Bounds from closed walks for the mass-imbalanced Hubbard model on the square lattice of plaquettes at n = 1

Spin-½ electrons move on an infinite two-dimensional lattice with sites A, B, C and D in each cell. Each cell's bonds, with the far end's cell offset in brackets, are of two types:
  α (in plaquettes): A–B, A–C, B–D, C–D, with t↑ = 1, t↓ = 0.4
  β (between plaquettes): B–A(1,0), D–C(1,0), C–A(0,1), D–B(0,1), with t↑ = 0.3, t↓ = 0.12
Each site has four bonds.

  H = Σ_bonds [−t↑ T↑_ij − t↓ T↓_ij] + Σ_sites U d_i,

with T↑_ij = c†_i↑ c_j↑ + h.c., T↓_ij = c†_i↓ c_j↓ + h.c., n_i = n_i↑ + n_i↓ and d_i = n_i↑ n_i↓. Here U = 3. There is n = 1 electron per site, with any magnetization, and e is the ground-state energy per site. What do closed walks prove about e and ⟨d⟩?

Bounds are rounded outwards (lower ones down, upper ones up). Gaps come from the printed bounds, as does the percentage after “at least”, which is rounded down.

The Langer–Mattis bound. The lattice is bipartite, with A and D on one side and B and C on the other, so averaging over particle–hole conjugation makes every ⟨n_iσ⟩ = ½. Then b_iσ = (2n_i,−σ − 1)c_iσ has {b, b†} = 1 and ⟨{c, b†}⟩ = 0, so c and b obey Pauli's principle as two orbitals would. Since d = (c†b + b†c)/4 + n_σ/2, H is quadratic in them apart from U/4 per site, and a level ε of the spin-up hopping matrix gives the block [[ε, 15/28], [15/28, 0]] for spin up and 0.4 times that for spin down, with U shared in the ratio of the hoppings. Filling the negative levels gives
  e ≥ 0.75 − avg √(0.49ε² + 0.5625),
where avg is the mean over that matrix's spectrum. The Fermi sea of the mean hopping in a staggered magnetic field ±Δ has ⟨d_i⟩ = ¼ − m_i², m_i being its staggered shift of ⟨n_i↑⟩. With |U|m² ≥ 2Δm − Δ²/|U|,
  e ≤ 0.75 + Δ²/3 − avg √(0.49ε² + Δ²).

At wave vector k the levels solve ε⁴ − (4.36 + 1.2 cos k₁ + 1.2 cos k₂)ε² + 0.36 + 0.18 cos 2k₁ − 0.36 cos(k₁ + k₂) − 0.36 cos(k₁ − k₂) + 0.18 cos 2k₂ = 0. Let w count the walks of j steps to each site, weighted by the product of their t. Then Σw², averaged over the start, is M_2j = avg ε^2j.
  From A (and likewise B, C and D), by j:
    1: 1 on B, C; 0.3 on B(−1,0), C(0,−1). Σw² = 2.18.
    2: 2.18 on A; 2 on D; 0.6 on D(−1,0), D(0,−1); 0.3 on A(−1,0), A(0,−1), A(0,1), A(1,0); 0.18 on D(−1,−1). Σw² = 9.8648.
    3: 4.45 on B, C; 1.608 on B(−1,0), C(0,−1); 0.9 on C(−1,0), B(0,−1), B(0,1), C(1,0); 0.3 on C(0,1), B(1,0); 0.27 on B(−1,−1), C(−1,−1), B(−1,1), C(1,−1); 0.09 on B(−2,0), C(0,−2). Σw² = 48.504128.
    4: 9.8648 on A; 9.44 on D; 3.924 on D(−1,0), D(0,−1); 2.616 on 4 sites; 1.5048 on D(−1,−1); 1.2 on D(0,1), D(1,0); 0.54 on 4 sites; 0.36 on 4 sites; 0.108 on D(−2,−1), D(−1,−2); 0.09 on 4 sites. Σw² ≈ 251.48.
    5: 21.2668 on B, C; 9.95088 on B(−1,0), C(0,−1); 6.81 on 4 sites; 3.951 on C(0,1), B(1,0); 2.862 on 4 sites; 1.2672 on B(−2,0), C(0,−2); 0.9 on 4 sites; 0.45 on 4 sites; 0.27 on 4 sites; 0.135 on 4 sites; 0.09 on C(0,2), B(2,0); 0.027 on B(−3,0), C(0,−3). Σw² ≈ 1359.7.
Carried on to j = 6, this gives M_2 = 2.18, M_4 = 9.8648, M_6 = 48.504128, M_8 ≈ 251.48, M_10 ≈ 1359.7 and M_12 ≈ 7601.6. Numbers marked ≈ are rounded from exact fractions, which the later steps use.

In x = ε², the square root has negative even derivatives and positive odd ones. So Gauss's quadrature overestimates its mean, and Radau's, with an extra node at x = 0, underestimates it.
  One Gauss node, at M_2: e ≥ 0.75 − √(0.49 × 2.18 + 0.5625) ≥ −0.5270.
  One Radau node, at M_4/M_2 ≈ 4.5251 with weight M_2²/M_4 ≈ 0.48175, and Δ = 1.2: 0.75 + 0.48 − (0.51825) × 1.2 − (0.48175)√(0.49 × 4.5251 + 1.44) gives e ≤ −0.3132.
More nodes are zeros of the orthogonal polynomials P_(j+1) = εP_j − a_j P_(j−1), with a_j = 2.18, 12781/5450, ≈0.75592, ≈2.9979, ≈1.3508, ≈1.2667. An equation with ≈ has rounded coefficients, and the nodes solve the exact one. Each sum is of weight × square root, and its bound is certified from unrounded values.
  Gauss, to M_6: x² − 5.2811x + 1.6479 ≈ 0 at 0.33304 and 4.94801; 0.59979 × 0.85187 + 0.40021 × 1.72830 ≈ 1.20263, so e ≥ −0.4527.
  Radau, to M_8, Δ = 1.23: x² − 8.2789x + 15.214 ≈ 0 at 2.75329 and 5.52564; 0.46211 × 1.23000 + 0.28574 × 1.69175 + 0.25215 × 2.05438 ≈ 1.56981, so e ≤ −0.3155.
  Gauss, to M_10: x³ − 9.6298x² + 22.348x − 2.2261 ≈ 0 at 0.104243, 3.609807 and 5.915732; 0.513130 × 0.783313 + 0.326845 × 1.526861 + 0.160025 × 1.860432 ≈ 1.198704, so e ≥ −0.4488.
  Radau, to M_12, Δ = 1.23: x³ − 10.896x² + 32.834x − 21.497 ≈ 0 at 0.90276, 3.92164 and 6.07205; 0.41426 × 1.23000 + 0.12985 × 1.39830 + 0.32803 × 1.85324 + 0.12786 × 2.11854 ≈ 1.56990, so e ≤ −0.3156.
Walks of 16 steps give −0.4486 ≤ e ≤ −0.3156, and of 24 or 32 steps give −0.4485 ≤ e ≤ −0.3156, in <0.1 s. By Radau's rule the lower formula is at most −0.4484.

Anderson's bound instead spreads one cell of H − μN over equivalent terms of an operator h on the sites A00 B00 C00 D00 B01 C10, numbered from 1, and takes its lowest level over all particle numbers. Sites are named by position, so B10 is site B of cell (1,0). The best weights, at μ = 1.5, round to
  h = −0.53(T↓_12 + T↓_13)/2 − 1.07(T↓_24 + T↓_34)/2 − 0.48(T↓_45 + T↓_46)/2 − 1.27(T↑_12 + T↑_13)/2 − 2.73(T↑_24 + T↑_34)/2 − 1.2(T↑_45 + T↑_46)/2 + 1.64 d_1 + 2.75(d_2 + d_3)/2 + 7.61 d_4 − 0.82 n_1 − 1.37(n_2 + n_3)/2 − 3.81 n_4.
With 0, 1, 2, … electrons the lowest levels are about 0.00, −4.89, −6.34, −7.17, −7.63, −7.711, −7.711, −7.711, −7.63, −7.17, −6.33, −4.88, 0.00. The proved minimum gives e ≥ [−7.7112 + 1.5 × 4]/4 = −0.4278.
Below, U varies, and the best bounds' gap is relative to |upper bound|.
U | Langer–Mattis | cluster | upper bound | gap
0.75 | −0.6690 | −0.7439 | −0.6225 | 7.5%
1.5 | −0.5783 | −0.6138 | −0.4879 | 19%
3 | −0.4485 | −0.4278 | −0.3156 | 36%
6 | −0.2968 | −0.2498 | −0.1723 | 45%
12 | −0.1684 | −0.1313 | −0.0882 | 49%
The cluster is better at U = 3, 6 and 12. At large U the two formulas tend to −2.1364/|U| and −1.0682/|U|.

At U = 3, a matrix-product state of bond dimension 120 on independent strips improves the upper bound to −0.3653, so at least 37% of the gap between the two 32-step bounds lies on the upper side. Thus −0.4278 ≤ e ≤ −0.3653. The lower bound comes from the cluster, as worked above. Since e is concave in U with slope ⟨d⟩, the chord to U = 6 gives ⟨d⟩ ≥ (−0.2498 + 0.3653)/3 ≥ 0.038, and that to U = 0.75 gives ⟨d⟩ ≤ (−0.3653 + 0.6690)/2.25 ≤ 0.135. Uncertified, the lower formula's slope is 0.071, and the best trial state has 0.069.